Is Seidl's plan optimal for three particles with a Lorentzian repulsion?

On a continuous line, the unit cells from x = 0 to 8 have constant densities ρ = A 0.05, B 0.1, C 0.15, D 0.2, E 0.35, F 0.5, G 0.7, H 0.95. Pairs at distance d repel with w = 16/(d² + 16). V is the least mean repulsion of any plan, a joint distribution of the 3 positions with density ρ.

Bounds on V are rounded outwards (lower ones down, upper ones up), and percentages come from the printed numbers. Numbers after “at least” are rounded down, and those after “within” up, as is the constant κ.

With ∫xρ = 17.25 and ∫x²ρ = 109.10, the mean d² of a pair is at most (109.10 − 297.56/3) ≈ 9.91, which would need a fixed centre of mass. As w is falling and convex in d², V ≥ 1.852.

The running totals of ρ are 0.05, 0.15, 0.3, 0.5, 0.85, 1.35, 2.05, 3. Seidl's plan puts particles where they reach t, t + 1 and t + 2, for t uniform in (0, 1), moving linearly through
t | positions | repulsion, at the unrounded positions
0 | 0, 5.3, 6.93 | 1.471
0.05 | 1, 5.4, 7 | 1.622
0.15 | 2, 5.6, 7.11 | 1.809
0.3 | 3, 5.9, 7.26 | 2.020
0.35 | 3.25, 6, 7.32 | 2.073
0.5 | 4, 6.21, 7.47 | 2.245
0.85 | 5, 6.71, 7.84 | 2.436
1 | 5.3, 6.93, 8 | 2.478
Integrating over t gives V ≤ 2.148745. The plan would be optimal if w were convex in d, but w is concave below d ≈ 2.31. The tangent at d = 4 stays under w down to 0, and using it on that stretch makes w convex and gives V ≥ 2.040882. The two differ because neighbours come within 1.08.

A plan on cell centres becomes a continuous one, with the same distances, when all particles slide together across their cells. This one gives V ≤ 2.156:
probability | cells | d | repulsion, rounded
0.05 | AFH | 5, 7, 2 | 0.390 + 0.246 + 0.800 = 1.436
0.1 | BFH | 4, 6, 2 | 0.500 + 0.308 + 0.800 = 1.608
0.05 | CFH | 3, 5, 2 | 0.640 + 0.390 + 0.800 = 1.830
0.05 | CGG | 4, 4, 0 | 0.500 + 0.500 + 1.000 = 2.000
0.05 | CGH | 4, 5, 1 | 0.500 + 0.390 + 0.941 = 1.831
0.2 | DGH | 3, 4, 1 | 0.640 + 0.500 + 0.941 = 2.081
0.35 | EGH | 2, 3, 1 | 0.800 + 0.640 + 0.941 = 2.381
0.15 | FFH | 0, 2, 2 | 1.000 + 0.800 + 0.800 = 2.600

For a lower bound, take any plan and round each coordinate up or down at random, independently and without bias, to a mesh of spacing h. That adds a variance of h²/6 on average, so if w″ ≤ κ the repulsion rises by at most κh²/6 for each pair, or κh²/2 in all. Here w″ peaks at d² = 16, and κ = 0.0313 suffices. Whatever the plan, each cell's weight goes equally to its ends, giving node occupations m. So for any potential u on the nodes, the rounded plan costs at least the mesh bound, Σmu + min(repulsion − Σu), minimized over all their configurations. For h = 1, with an optimal u rounded:
x = 0, 1, 2, 3, 4, 5, 6, 7, 8: m = 0.025, 0.075, 0.125, 0.175, 0.275, 0.425, 0.6, 0.825, 0.475; u = 0, 0.144, 0.336, 0.556, 0.836, 1.117, 1.218, 1.167, 0.936
Rounded down, Σmu is 2.9929 and the minimum is −0.89, with particles at 3, 7 and 7.

Finer meshes, with upper bounds from sliding plans across cells of side h (the best of which stands for V in gap/V), give
h | nodes | mesh bound | κh²/2, rounded up | V ≥ | V ≤ | gap/V | time
1 | 9 | 2.102 | 0.016 | 2.086 | 2.156 | 3.3% | 0.01 s
1/2 | 17 | 2.1222 | 0.0040 | 2.1182 | 2.1344 | 0.76% | 0.01 s
1/4 | 33 | 2.1268 | 0.0010 | 2.1258 | 2.1299 | 0.19% | 0.01 s
1/8 | 65 | 2.12796 | 0.00025 | 2.12771 | 2.12873 | 0.048% | 0.05 s
1/16 | 129 | 2.128247 | 0.000062 | 2.128185 | 2.128441 | 0.012% | 0.3 s
1/32 | 257 | 2.128318 | 0.000016 | 2.128302 | 2.128366 | 0.0030% | 2 s

In the finest mesh plan, particles can coincide, and the centre of mass has variance 0.25, against 0.49 in Seidl's. A particle's mean distance to its nearest neighbour, by its cell, is (uncertified)
cell | A | B | C | D | E | F | G | H
Seidl's plan | 4.85 | 4.00 | 3.25 | 2.57 | 1.96 | 1.54 | 1.22 | 1.28
mesh plan | 5.28 | 4.49 | 3.92 | 3.25 | 1.67 | 0.63 | 0.82 | 1.36

The best of these bounds are 2.128302 ≤ V ≤ 2.128366, so Seidl's plan is too high by at least 0.95%. Changing the range in w = s/(d² + s), and taking the better of the mesh h = 1/16 and the bounds from Seidl's plan:
s | V ≥ | V ≤ | Seidl's plan | which is
1 | 0.6120 | 0.6121 | 0.6121 | optimal, as the tangent at d = 1 leaves w unchanged at all its distances
6.25 | 1.6171 | 1.6176 | 1.6197 | too high by at least 0.12%
42.25 | 2.5329 | 2.5331 | 2.5599 | too high by at least 1.0%
144 | 2.8256 | 2.8257 | 2.8423 | too high by at least 0.58%